Temple's bound with a proved gap for a 12-site piece of the triangular lattice in the Hubbard model

The sites, with one orbital each, lie on a triangular grid:

   1   2   3   4
 5   6       7   8   9
      10      11  12

The 18 nearest-neighbour bonds are 1–2–3–4, 5–6, 7–8–9, 11–12, 1–5, 1–6, 2–6, 3–7, 4–7, 4–8, 6–10, 7–11, 8–11, 8–12 and 9–12. The Hamiltonian is H = −t Σ hᵢⱼ + U Σ nᵢ↑nᵢ↓, where hᵢⱼ = Σσ (c†ᵢσ cⱼσ + h.c.) hops along a bond. Here t = −1 and U = 1, so energies are in units of |t|.

With five electrons and total spin 1/2, this finite lattice model has 8,580 multiplets, with energies E₀ ≤ E₁ ≤ …. We bound E₀ from both sides, using only products of the Hamiltonian with vectors.

Bounds are rounded outwards: lower ones (including Temple's ρ) down, and upper ones (the mean energies) up. Differences and percentages come from the printed numbers.

Temple's inequality says that a state with mean energy m and variance σ² gives E₀ ≥ m − σ²/(ρ − m), provided that m < ρ ≤ E₁. It follows from ⟨(H − E₀)(H − ρ)⟩ ≥ 0. A Ritz value for E₁ is an upper bound, so it can't serve as ρ. But the repulsion is positive, so no level Eⱼ falls as U grows, and at U = 0 all are known. The one-electron levels are −2.1109, −1.8061, −1.6570, −1.3046, −1, −0.7453, 0.0859, 0.2886, 0.4209, 1.6594, 2.7462 and 3.4229. Listing their occupations from the lowest up, the free doublets begin:

level | occupations | energy
E₀ | 221 | −9.4910
E₁ | 212 | −9.3419
E₂ | 2201 | −9.1386
E₃ | 122 | −9.0371
E₄–E₅ | 2111 | −8.9895
E₆ | 2021 | −8.8404

The free E₁ gives ρ = −9.342, but at U = 1 the best trial state has m = −9.003403, which is above it. So start from E₆ ≥ −8.841 and raise U in steps, with the start and the steps planned from the numerical low spectrum up to the final U. Eⱼ ≥ x means that at most j levels lie below x, so finding i of them in a window under x leaves at most j − i below the window, there and at all larger U. Residuals verify each value to 10⁻⁴ (0.09 s in all, without the planning).

U | known | eigenvalues found below that | conclusion
0.25 | E₆ ≥ −8.841 | −8.8497, −8.8793, −8.8927 | E₃ ≥ −8.893
0.5 | E₃ ≥ −8.893 | −8.9114 | E₂ ≥ −8.912
0.8 | E₂ ≥ −8.912 | −8.9358 | E₁ ≥ −8.936

So ρ = −8.936 is valid at U = 1, whereas such a chain from E₃ or E₄ is estimated to end near −9.05 or −9.03. The trial states are Lanczos vectors grown from the free ground doublet, which has Σ⟨nᵢ↑nᵢ↓⟩ = 0.0013 + 0.0669 + 0.0617 + 0.0480 + 0.0111 + 0.0433 + 0.0641 + 0.1249 + 0.0264 + 0.0033 + 0.1145 + 0.0267 = 0.5922, and so m ≈ −9.4910 + 1×0.5922. The tridiagonal matrix begins with −8.90, −3.35, −2.17, −1.57, 2.98 on its diagonal and 0.63, 2.87, 3.33, 4.57 beside it. Lehmann's bound is Temple's for the vector of the same Krylov space that makes it highest. Widths are shares of the 0.105 that m gains in all.

Lanczos steps | m ≥ E₀ | σ² | ρ − m | Temple | width | Lehmann | width
0 | −8.898 | 0.393 | −0.038 | no bound | – | no bound | –
1 | −8.9687 | 0.101 | 0.0327 | −12.1 | 2982% | −11.61 | 2516%
2 | −8.9875 | 0.0385 | 0.0515 | −9.74 | 717% | −9.52 | 507%
3 | −8.9946 | 0.0277 | 0.0586 | −9.47 | 453% | −9.24 | 234%
4 | −8.9980 | 0.0129 | 0.0620 | −9.21 | 202% | −9.11 | 107%
6 | −9.001 | 0.00395 | 0.065 | −9.062 | 58% | −9.030 | 28%
8 | −9.002 | 0.00194 | 0.066 | −9.032 | 29% | −9.013 | 10%
10 | −9.0027 | 0.00110 | 0.0667 | −9.020 | 16% | −9.0075 | 4.6%
12 | −9.00299 | 0.000654 | 0.06699 | −9.0128 | 9.3% | −9.0054 | 2.3%
15 | −9.00323 | 0.000328 | 0.06723 | −9.0082 | 4.7% | −9.00424 | 0.96%
20 | −9.00336 | 0.000078 | 0.06736 | −9.0046 | 1.2% | −9.00359 | 0.22%
25 | −9.003403 | 0.000015 | 0.067403 | −9.00363 | 0.22% | −9.003457 | 0.051%

Taking E₀ ≈ −9.003403, after four steps the upper bound is off by 0.0054 and Temple's by 0.21. The inequality allows the admixed states to sit at ρ, 0.0674 above E₀, while their typical excitation energy σ²/(m − E₀) is 0.0129/0.0054 ≈ 2.4. The numerical E₁ ≈ −8.854 in place of ρ would narrow Temple's last bracket by a factor of 2.22. Temple's last bound is −9.00363, and Lehmann's best gives −9.003457 ≤ E₀ ≤ −9.003403. This doublet is nondegenerate, with the next at least 0.067403 higher.